Ground-state energy of soft matter in the plane with the flat-topped repulsion exp(−(r/1.6)⁶)

Identical classical particles lie in the plane at mean density 1, with the pair energy v(r) = exp(−(r/1.6)⁶). They may coincide. Bound e₀, the infimum of the energy per particle e over all periodic configurations, with any cell and any number of particles in it.

Bounds are rounded outwards (lower ones down, upper ones up). Unless stated otherwise, gaps come from the printed bounds.

Poisson summation gives, for any smooth and rapidly falling radial h,
e = [ĥ(0) − h(0)]/2 + ½ Σ n (v − h)(r) + ½ Σ m ĥ(k),
where n is the mean number of partners at distance r, m ≥ 0 is the Bragg intensity at |k| > 0 (1 for each reciprocal vector of a lattice), and transforms use exp(−2πik·x). The first term is Cohn and Kumar's bound if h ≤ v and ĥ ≥ 0. Numerically v̂(0) = 7.182, and v̂ dips to −0.63 at k = 0.52, so h = v isn't allowed. The triangular crystal has its first Bragg shell at 1.075, and putting that at the dip would take (1.075/0.52)² = 4.3 particles per site.

The best trial crystal from a wider scan, and four of its rivals, with each pair on a site costing v(0) = 1. Both v and e use the unrounded r, and e covers all shells, with the tail bounded.
crystal | per site | first three r (n) on other sites | v(r) | e, at most
triangular | 4 | 2.149 (24), 3.722 (24), 4.298 (24) | 0.00281, <10⁻¹², <10⁻¹² | 1.5338
square | 4 | 2 (16), 2.828 (16), 4 (16) | 0.0220, <10⁻¹², <10⁻¹² | 1.677
triangular | 3 | 1.861 (18), 3.224 (18), 3.722 (18) | 0.0839, <10⁻¹², <10⁻¹² | 1.756
triangular | 5 | 2.403 (30), 4.162 (30), 4.806 (30) | 1.04×10⁻⁵, <10⁻¹², <10⁻¹² | 2.001
square | 5 | 2.236 (20), 3.162 (20), 4.472 (20) | 0.000581, <10⁻¹², <10⁻¹² | 2.006
Thick alternating slabs of two crystals do better: triangular with 4 per site (volume 0.92 per particle, e ≤ 1.6239) and triangular with 3 per site (volume 1.16 per particle, e ≤ 1.1883). The lever rule gives them 2/3 and 1/3 of the particles, so e₀ ≤ 1.4787.

A certificate of degree 3. With x = 0.25πr² and y = πk²/0.25, the transform takes x, x², x³ times e⁻ˣ to 1 − y, 2 − 4y + y², 6 − 18y + 9y² − y³ times 0.25^(−1) e⁻ʸ. So
h = (0.9997 + 0.1236x + 0.08339x² − 0.05552x³) e⁻ˣ has
ĥ = 0.25^(−1) (0.95696 + 0.5422y − 0.41629y² + 0.05552y³) e⁻ʸ.
Interval arithmetic proves h ≤ v and ĥ ≥ 0. It's nearly tight at r = 0 (v = 1.000, h = 0.9997), r = 2.03 (v = 0.01543, h = 0.01536) and k = 0.58 (ĥ = 0.00023). With ĥ(0) = 3.8278 it gives e₀ ≥ 1.414.

Higher degrees, verified in the same way, with the best of five widths. Gaps are relative to the upper bound. The shells (uncertified) are the first with a weight over 0.001 in the relaxed optimum, the cheapest n, m ≥ 0 that obey Poisson's formula to that degree. No configuration need have them.
degree | x/πr² | r (n) | k (m) | lower bound | gap | seconds (for that width)
3 | 0.25 | 0 (2.51), 2.035 (22.3) | 0.581 (6.41) | 1.4158 | 4.3% | 0.07
7 | 0.25 | 0 (2.59), 2.037 (21.6), 3.649 (34.4) | 0.568 (6.04), 1.022 (10.3) | 1.4460 | 2.2% | 0.08
15 | 0.25 | 0 (2.59), 2.037 (21.6), 3.534 (22.1) | 0.567 (6), 0.984 (6.19) | 1.4491 | 2.0% | 0.2
27 | 0.4 | 0 (2.59), 2.037 (21.6), 3.528 (21.6) | 0.567 (6), 0.982 (6) | 1.4492 | 2.0% | 0.4
Degree 41 gave no better verified bound. So 1.4492 ≤ e₀ ≤ 1.4787.

The gap, from unrounded values, shell by shell in the best trial state (within a slab, m is multiplied by its density):
crystal, per site | shell | n or m | share of gap
triangular, 4 | r = 0 | 3 | under 0.1%
triangular, 4 | r = 2.061 | 24 | 9.0%
triangular, 4 | k = 0.56 | 6.52 | 2.3%
triangular, 4 | k = 0.97 | 6.52 | 0.1%
triangular, 3 | r = 0 | 2 | under 0.1%
triangular, 3 | r = 2.005 | 18 | 7.1%
triangular, 3 | k = 0.576 | 5.17 | 1.5%
triangular, 3 | k = 0.998 | 5.17 | 0.1%
The density difference between the slabs, which is intensity near k = 0, supplies 79.5%. Farther shells supply 0.4%.

The last h also proves e₀ ≥ 1.9492ρ − 0.5 at every density ρ. If no two particles are closer than r₀, h ≤ v is only needed beyond it, and degree 41 gives e ≥ 1.4516 for r₀ = 0.05, e ≥ 1.4591 for r₀ = 0.1 and e ≥ 1.5421 for r₀ = 0.2. So no configuration that keeps all particles 0.2 apart can reach e₀.